Three lower bounds compared for a quadratic-plus-sextic potential in three dimensions

(a) A particle in three dimensions has H = −∇² + V with V = 9r⁶ + r²/2 (ħ²/2m = 1). E₀ is its lowest energy. Bound E₀ by a solvable potential, by a factorization and by Temple's inequality.
(b) As in (a), with V = 9r⁶ + 4r².

Bounds are rounded outwards (lower ones down, upper ones up), and energy variances are rounded up. Gaps, percentages and ratios of misses come from the rounded numbers as printed.

(a) The ground state has no node, so work among radial states. Here ∇²ψ = ψ″ + 2ψ′/r, with weight r².

The harmonic potential V₀ = 9r² has levels eₙ = 3(4n + 3). Since
  V − V₀ + 13/4 = 9r⁶ − 17r²/2 + 13/4 = 9r²(r² − 1/2)² + 9(r² − 43/72)² + 23/576 ≥ 0
min–max gives E₀ ≥ 9 − 13/4 = 23/4.

For real W(r), integrating ‖ψ′ + Wψ‖² by parts gives H = A†A + U, with A = d/dr + W and U = V + div W − W², where div W = W′ + 2W/r (it is enough to treat ψ that vanish near r = 0). As A†A ≥ 0, E₀ ≥ inf U, and a number lies under U if the difference can be written with no negative term. With W = br³ + ar, U = (9 − b²)r⁶ − 2abr⁴ + (−a² + 5b + 1/2)r² + 3a, and inf U is largest near a = 2.47 and b = 1.70. For W = 5r³/3 + 5r/2,
  div W = 25r²/3 + 15/2 and W² = 25r⁶/9 + 25r⁴/3 + 25r²/4
  U = 56r⁶/9 − 25r⁴/3 + 31r²/12 + 15/2
  U − 22/3 = 56r⁶/9 − 25r⁴/3 + 31r²/12 + 1/6 = (r² − 7/10)²(56r²/9 + 50/147) + 83r⁴/2205 + 67r²/6300 ≥ 0
so E₀ ≥ 22/3 > 7.33.

Let E₁ be the next level in this sector. The harmonic potential V₀ = 16r² has levels eₙ = 4(4n + 3). Since
  V − V₀ + 8 = 9r⁶ − 31r²/2 + 8 = 9r²(r² − 2/3)² + 12(r² − 13/16)² + 5/64 ≥ 0
min–max gives E₁ ≥ 28 − 8 = 20. If E₁ ≥ ρ, then (H − E₀)(H − ρ) ≥ 0, so a state of mean energy η < ρ and variance σ² gives Temple's bounds η − σ²/(ρ − η) ≤ E₀ ≤ η.

For ψ = φ = e^(−9r²/4), (H − 27/2)ψ = (9r⁶ − 79r²/4)φ. Averaging over the normalized φ², ⟨rⁿ⁺²⟩/⟨rⁿ⟩ = (n + 3)/9, so ⟨r²⟩ = 1/3, ⟨r⁴⟩ = 5/27, ⟨r⁶⟩ = 35/243, ⟨r⁸⟩ = 35/243 and ⟨r¹²⟩ = 5005/19683. Then
  (ψ, (H − 27/2)ψ) = ⟨9r⁶ − 79r²/4⟩ = 35/27 − 79/12 = −571/108
  ‖(H − 27/2)ψ‖² = ⟨81r¹² − 711r⁸/2 + 6241r⁴/16⟩ = 5005/243 − 2765/54 + 31205/432 = 161845/3888
so η = 27/2 − 571/108 = 887/108 and σ² = 161845/3888 − (571/108)² < 13.7. Thus E₀ ≥ 887/108 − 13.7/(20 − 887/108) > 7.05.

So 7.33 ≤ E₀ ≤ 8.22, a gap of 12% of the zero-point energy. Numerically (uncertified) E₀ ≈ 7.721. On the same scale the lower bounds 5.75, 7.33 and 7.05 miss it by 26%, 5.1% and 8.7%, and the upper by 6.5%. Here the factorization comes 0.671/0.391 ≈ 1.7 times closer than Temple's inequality.

(b) The harmonic potential V₀ = 9r² has levels eₙ = 3(4n + 3). Since
  V − V₀ + 3/2 = 9r⁶ − 5r² + 3/2 = 9r²(r² − 1/2)² + 9(r² − 29/72)² + 23/576 ≥ 0
min–max gives E₀ ≥ 9 − 3/2 = 15/2.

With W = br³ + ar, U = (9 − b²)r⁶ − 2abr⁴ + (−a² + 5b + 4)r² + 3a, and inf U is largest near a = 2.94 and b = 1.49. For W = 3r³/2 + 47r/16,
  div W = 15r²/2 + 141/16 and W² = 9r⁶/4 + 141r⁴/16 + 2209r²/256
  U = 27r⁶/4 − 141r⁴/16 + 735r²/256 + 141/16
  U − 2245/256 = 27r⁶/4 − 141r⁴/16 + 735r²/256 + 11/256 = (r² − 2/3)²(27r²/4 + 99/1024) + 93r⁴/1024 ≥ 0
so E₀ ≥ 2245/256 > 8.76.

The harmonic potential V₀ = 16r² has levels eₙ = 4(4n + 3). Since
  V − V₀ + 16/3 = 9r⁶ − 12r² + 16/3 = (r² − 2/3)²(9r² + 12) ≥ 0
min–max gives E₁ ≥ 28 − 16/3 = 68/3.

For ψ = φ = e^(−9r²/4), (H − 27/2)ψ = (9r⁶ − 65r²/4)φ. Averaging over the normalized φ², ⟨rⁿ⁺²⟩/⟨rⁿ⟩ = (n + 3)/9, so ⟨r²⟩ = 1/3, ⟨r⁴⟩ = 5/27, ⟨r⁶⟩ = 35/243, ⟨r⁸⟩ = 35/243 and ⟨r¹²⟩ = 5005/19683. Then
  (ψ, (H − 27/2)ψ) = ⟨9r⁶ − 65r²/4⟩ = 35/27 − 65/12 = −445/108
  ‖(H − 27/2)ψ‖² = ⟨81r¹² − 585r⁸/2 + 4225r⁴/16⟩ = 5005/243 − 2275/54 + 21125/432 = 106405/3888
so η = 27/2 − 445/108 = 1013/108 and σ² = 106405/3888 − (445/108)² < 10.4. Thus E₀ ≥ 1013/108 − 10.4/(68/3 − 1013/108) > 8.59.

So 8.76 ≤ E₀ ≤ 9.38, a gap of 6.8% of the zero-point energy. Numerically (uncertified) E₀ ≈ 9.102. On the same scale the lower bounds 7.50, 8.76 and 8.59 miss it by 18%, 3.8% and 5.6%, and the upper by 3.1%. Here the factorization comes 0.512/0.342 ≈ 1.5 times closer than Temple's inequality.